Bound states of a waveguide junction with three leads

← A · ↑
· B C D
· ↓ · ·

A to D are unit squares. Each arrow continues its row or column to infinity. With hard walls, bound the eigenvalues λₙ of −∇² below the continuum.

Bounds are rounded outwards (lower ones down, upper ones up). Gaps and binding energies come from the printed numbers.

The leads are 1 wide, so the continuum's edge is π² = 9.869604. Cutting off the leads and separating these pieces, with Neumann conditions on all sides that aren't entirely wall, can only lower any level that lies below the edge:

piece | size | hard on | levels/π²
A | 1×1 | right, top | (1/2)² + (1/2)² = 1/2; too high: (1/2)² + (3/2)² = 5/2
B | 1×1 | left | (1/2)² + 0 = 1/4; too high: (1/2)² + 1 = 5/4
C | 1×1 | bottom, top | too high: 0 + 1 = 1
D | 1×1 | right, bottom | (1/2)² + (1/2)² = 1/2; too high: (1/2)² + (3/2)² = 5/2

With three values below 1, at most three levels lie there. Hard walls around BCD give 10/9, too high to show binding.

Cut each lead off. A hard wall at the cut raises the levels. A Robin wall with the coefficient κ = √(t − ε), where t is that lead's threshold, can only lower any level that lies below the energy ε. With ε at the edge, finite elements (Lehmann–Goerisch from below, Ritz from above) bracket the count:

lead kept, in widths | Robin levels ≥ | hard levels ≤ | count | time
0 | 6.505, 8.344, 9.864, 15.36 | 9.407, 12.30 | 1 to 3 | 0.3 s
1/2 | 7.401, 9.019, 9.979 | 7.895, 10.12 | 1 to 2 | 0.5 s
3/2 | 7.602, 9.256, 9.924 | 7.628, 9.443, 10.55 | 2 | 0.8 s

Putting ε at each level gives the lower bounds below, and trial tails that decay at the rate κ give the upper ones. Binding is the edge minus the upper bound.

n | κ | lower | upper | binding/edge | gap/binding
1 | 1.501 | 7.61515 | 7.61534 | 22.8% | 0.0084%
2 | 0.7329 | 9.33191 | 9.33225 | 5.44% | 0.063%

So exactly two levels lie below the edge. The maps give the trial probabilities in percent (uncertified), with the sign of ψ, or ± where both signs matter.

n = 1, with 12% in the leads:
19  ·  ·
53 14  2

n = 2, with 37% in the leads:
 −5   ·   ·
 −1 +13 +44